One electron on the bare nuclei of C₄H₃ClO (SMILES Clc1ccoc1)

The 9 nuclei of C₄H₃ClO are fixed by this idealized Z-matrix, in bohr and degrees:
Cl1
C2 Cl1 3.2
C3 C2 2.65 Cl1 125.5
C4 C3 2.6 C2 106 Cl1 180
O5 C4 2.55 C3 110.5 C2 0
C6 O5 2.55 C4 106.5 C3 0
H7 C3 2.05 C2 128 Cl1 0
H8 C4 2.05 C3 134 C2 180
H9 C6 2.05 C2 134 Cl1 0
One nonrelativistic electron in ℝ³ has H = −½Δ − Σ Zᵢ/rᵢ in atomic units. We enclose the deepest levels of this ion, C₄H₃ClO⁵¹⁺.

Bounds are rounded outwards (lower ones down, upper ones up). Percentages come from the printed numbers.

Near a nucleus Z, the other 8 attract by Φ + U₁ + U₂ + …, where the multipole Uₗ has the angular mean square (Mₗrˡ)²/(2l+1), so M₁ is the field. Its 1s level should be near e = −Z²/2 − Φ. Distances are shown rounded, but all sums use them unrounded.
Cl1: Φ = 6/3.2 + 2×6/5.21 + 6/7.30 + 8/7.34 + 1/5.85 + 1/9.29 + 1/6.08 ≈ 6.532, so e ≈ −151.032. The fields, 0.59 from C2, 0.22 from C3, 0.22 from C6, 0.15 from O5 and 4 more, combine to M₁ = 1.30; M₂ = 0.286 and M₃ = 0.071.

Cutting space into disjoint balls and their exterior, with Neumann conditions, lowers every level. For a nucleus alone in a ball of radius d, the slopes of hydrogen's regular s and p solutions at Zd give floors, in units of Z²: Cl (d = 0.9) has its first two levels above −0.501×289 and −0.126×289; O (d = 0.6) has no level under −0.509×64; C (d = 0.7) has no level under −0.522×36; H (d = 0.6) has no level under −2.557. In O5's ball the others attract by at most Σ Z/(distance − 0.6) ≈ 17/6.74 + 2×6/3.63 + 2×6/1.95 + 1/5.60 + 1/3.30 + 1/3.29, which rounds up to 12.8. The exterior's potential is harmonic, so it is lowest on some ball's surface. For each ball, here are that attraction, the floors under its first two levels, and the floor under the potential on its surface.
ball | others | first | second | surface
Cl1 | 8.1 | −152.9 | −44.6 | −27.0
C2 | 17.8 | −36.6 | – | −26.4
C3 | 15.2 | −34.0 | – | −23.8
C4 | 14.8 | −33.6 | – | −23.4
O5 | 12.8 | −45.4 | – | −26.2
C6 | 15.9 | −34.7 | – | −24.5
H9 (the worst H) | 13.8 | −16.4 | – | −15.5
So at most one level lies under ρ = −45.4, set by O5's first level, and the ground energy is at least −152.9, against −1352 for the united atom. The balls tried give no ρ a full hartree above the 1s levels of C and O, so those aren't enclosed.

With that count, Temple's lower bound lies about σ²/(−45.4 − e) under the energy of a trial function with variance σ². A plain 1s has σ² ≈ M₁²/Z² + 9M₂²/2Z⁴ + 45M₃²/Z⁶. The factor 1 + Σ Uₗ(1/(lZ²) + r/((l+1)Z)), over l ≤ L, cancels those multipoles and gains about 9M₁²/4Z⁴ + 15M₂²/2Z⁶ + 525M₃²/8Z⁸.
Cl1: σ² ≈ 1.30²/289 + 0.286²/18560 + 0.071²/536390 ≈ 0.0059, and with every remainder bounded it is at most 0.0059, costing 0.0059/106 = 5.6×10⁻⁵. Polarizing gains 4.6×10⁻⁵ + 2.5×10⁻⁸ + 4.7×10⁻¹¹, and leaves σ² ≤ 4.8×10⁻⁶, 2.6×10⁻⁸, 1.5×10⁻⁸ for L = 1, 2, 3.

Temple's and Ritz's bounds take 80 ms of interval arithmetic. The table has the level's enclosure without polarization, its widths before rounding as L grows, and the best enclosure.
level | near | L=0 | widths at L=1, 2, 3 | best | width/Φ
1 | Cl1 | [−151.032231, −151.032174] | 5×10⁻⁸, 2×10⁻¹⁰, 1×10⁻¹⁰ | [−151.032220464, −151.032220463] | 2×10⁻⁸%

To more digits Cl1's e is in [−151.0321750, −151.0321749], so level 1 lies between 4.54×10⁻⁵ and 4.56×10⁻⁵ below it. The balls' −152.9 was 1.2% too low.